Bazley's projection for a perturbed oscillator on the line

(a) A particle on the line has H = −d²/dx² + V with V = V₀ + P, V₀ = x² and P = 1/(x⁴ + 4) (ħ²/2m = 1). E₀ is its lowest energy among odd states. Bound E₀ from below using only matrix elements of 1/P.
(b) As in (a), with P = 2/(x⁴ + 4).

Bounds are rounded outwards (lower ones down, upper ones up). Gaps and percentages come from the rounded numbers as printed.

(a) Writing ψ = xf(|x|) makes f a radial function in 3 dimensions, with ∇²f = f″ + 2f′/x and weight x². Below, x stands for |x|.

With V₀ alone the levels are eₙ = 4n + 3, so E₀ ≥ 3. As P > 0, Cauchy–Schwarz gives P ≥ Σ|φᵢ⟩(M⁻¹)ᵢⱼ⟨φⱼ| over the first few eigenfunctions, with Mᵢⱼ = (φᵢ, φⱼ/P). This leaves all other levels unmoved. Here 1/P = x⁴ + 4. In units of ‖φ₀‖², integrals are averages over e^(−x²), with ⟨xⁿ⁺²⟩/⟨xⁿ⟩ = (n + 3)/2.

Start with φ₀ = e^(−x²/2):
  M₀₀ = ⟨4 + x⁴⟩ = 4 + 15/4 = 31/4
The lowest level moves to 3 + 4/31 = 97/31, which is under e₁ = 7 and so bounds E₀.

Add φ₁ = (1 − 2x²/3)e^(−x²/2), of energy 7 and squared norm 2/3:
  M₀₁ = ⟨4 − 8x²/3 + x⁴ − 2x⁶/3⟩ = 4 − 4 + 15/4 − 35/4 = −5
  M₁₁ = ⟨4 − 16x²/3 + 25x⁴/9 − 4x⁶/3 + 4x⁸/9⟩ = 4 − 8 + 125/12 − 35/2 + 105/4 = 91/6
On this span the operator is diag(e) + M⁻¹diag(‖φ‖²) = [[7027/2221, 80/2221], [120/2221, 15671/2221]]. Its characteristic equation 2221E² − 22698E + 49577 = 0 has no root below 3.1633, which is under e₂ = 11 and so bounds E₀.

Upper bound. Take f = (4 + 2x² + x⁴ + x⁶/2)φ with φ = e^(−5x²/4), where the prefactor cancels the denominator of P. Averaging over the normalized φ², ⟨xⁿ⁺²⟩/⟨xⁿ⟩ = (n + 3)/5, so ⟨x²⟩ = 3/5, ⟨x⁴⟩ = 3/5, ⟨x⁶⟩ = 21/25, ⟨x⁸⟩ = 189/125, ⟨x¹⁰⟩ = 2079/625, ⟨x¹²⟩ = 27027/3125 and ⟨x¹⁴⟩ = 81081/3125. Then
  norm = ⟨x¹²/4 + x¹⁰ + 3x⁸ + 8x⁶ + 12x⁴ + 16x² + 16⟩ = 27027/12500 + 2079/625 + 567/125 + 168/25 + 36/5 + 48/5 + 16 = 619307/12500
  kinetic = ⟨25x¹⁴/16 − 5x¹²/4 + 11x¹⁰/4 + 14x⁸ − 5x⁶ + 12x⁴ + 36x²⟩ = 81081/2000 − 27027/2500 + 22869/2500 + 2646/125 − 21/5 + 36/5 + 108/5 = 846453/10000
  potential = ⟨x¹⁴/4 + x¹² + 3x¹⁰ + 33x⁸/4 + 13x⁶ + 18x⁴ + 20x² + 4⟩ = 81081/12500 + 27027/3125 + 6237/625 + 6237/500 + 273/25 + 54/5 + 12 + 4 = 470677/6250
and E₀ ≤ (846453/10000 + 470677/6250)/(619307/12500) < 3.2285.

So 3.1633 ≤ E₀ ≤ 3.2285, a gap of 38% of the shift that P causes (0.170). Numerically (uncertified) E₀ ≈ 3.17009. On the same scale the lower bounds 3.0000, 3.1290 and 3.1633 miss it by 100%, 24% and 4.0%, and the upper by 34%.

(b) With V₀ alone the levels are eₙ = 4n + 3, so E₀ ≥ 3. Here 1/P = x⁴/2 + 2.

Start with φ₀ = e^(−x²/2):
  M₀₀ = ⟨2 + x⁴/2⟩ = 2 + 15/8 = 31/8
The lowest level moves to 3 + 8/31 = 101/31, which is under e₁ = 7 and so bounds E₀.

Add φ₁ = (1 − 2x²/3)e^(−x²/2), of energy 7 and squared norm 2/3:
  M₀₁ = ⟨2 − 4x²/3 + x⁴/2 − x⁶/3⟩ = 2 − 2 + 15/8 − 35/8 = −5/2
  M₁₁ = ⟨2 − 8x²/3 + 25x⁴/18 − 2x⁶/3 + 2x⁸/9⟩ = 2 − 4 + 125/24 − 35/4 + 105/8 = 91/12
On this span the operator is diag(e) + M⁻¹diag(‖φ‖²) = [[7391/2221, 160/2221], [240/2221, 15795/2221]]. Its characteristic equation 2221E² − 23186E + 52545 = 0 has no root below 3.325, which is under e₂ = 11 and so bounds E₀.

Upper bound. Take f = (4 + 3x² + x⁴ + 3x⁶/4)φ with φ = e^(−5x²/4), where the prefactor cancels the denominator of P. Averaging over the normalized φ², ⟨xⁿ⁺²⟩/⟨xⁿ⟩ = (n + 3)/5, so ⟨x²⟩ = 3/5, ⟨x⁴⟩ = 3/5, ⟨x⁶⟩ = 21/25, ⟨x⁸⟩ = 189/125, ⟨x¹⁰⟩ = 2079/625, ⟨x¹²⟩ = 27027/3125 and ⟨x¹⁴⟩ = 81081/3125. Then
  norm = ⟨9x¹²/16 + 3x¹⁰/2 + 11x⁸/2 + 12x⁶ + 17x⁴ + 24x² + 16⟩ = 243243/50000 + 6237/1250 + 2079/250 + 252/25 + 51/5 + 72/5 + 16 = 3442523/50000
  kinetic = ⟨225x¹⁴/64 − 15x¹²/2 + 137x¹⁰/8 + x⁸ − 15x⁶/4 + 28x⁴ + 16x²⟩ = 729729/8000 − 81081/1250 + 284823/5000 + 189/125 − 63/20 + 84/5 + 48/5 = 4323117/40000
  potential = ⟨9x¹⁴/16 + 3x¹²/2 + 11x¹⁰/2 + 105x⁸/8 + 20x⁶ + 61x⁴/2 + 28x² + 8⟩ = 729729/50000 + 81081/6250 + 22869/1250 + 3969/200 + 84/5 + 183/10 + 84/5 + 8 = 6280387/50000
and E₀ ≤ (4323117/40000 + 6280387/50000)/(3442523/50000) < 3.395.

So 3.325 ≤ E₀ ≤ 3.395, a gap of 21% of the shift that P causes (0.338). Numerically (uncertified) E₀ ≈ 3.3382. On the same scale the lower bounds 3.000, 3.258 and 3.325 miss it by 100%, 24% and 3.9%, and the upper by 17%.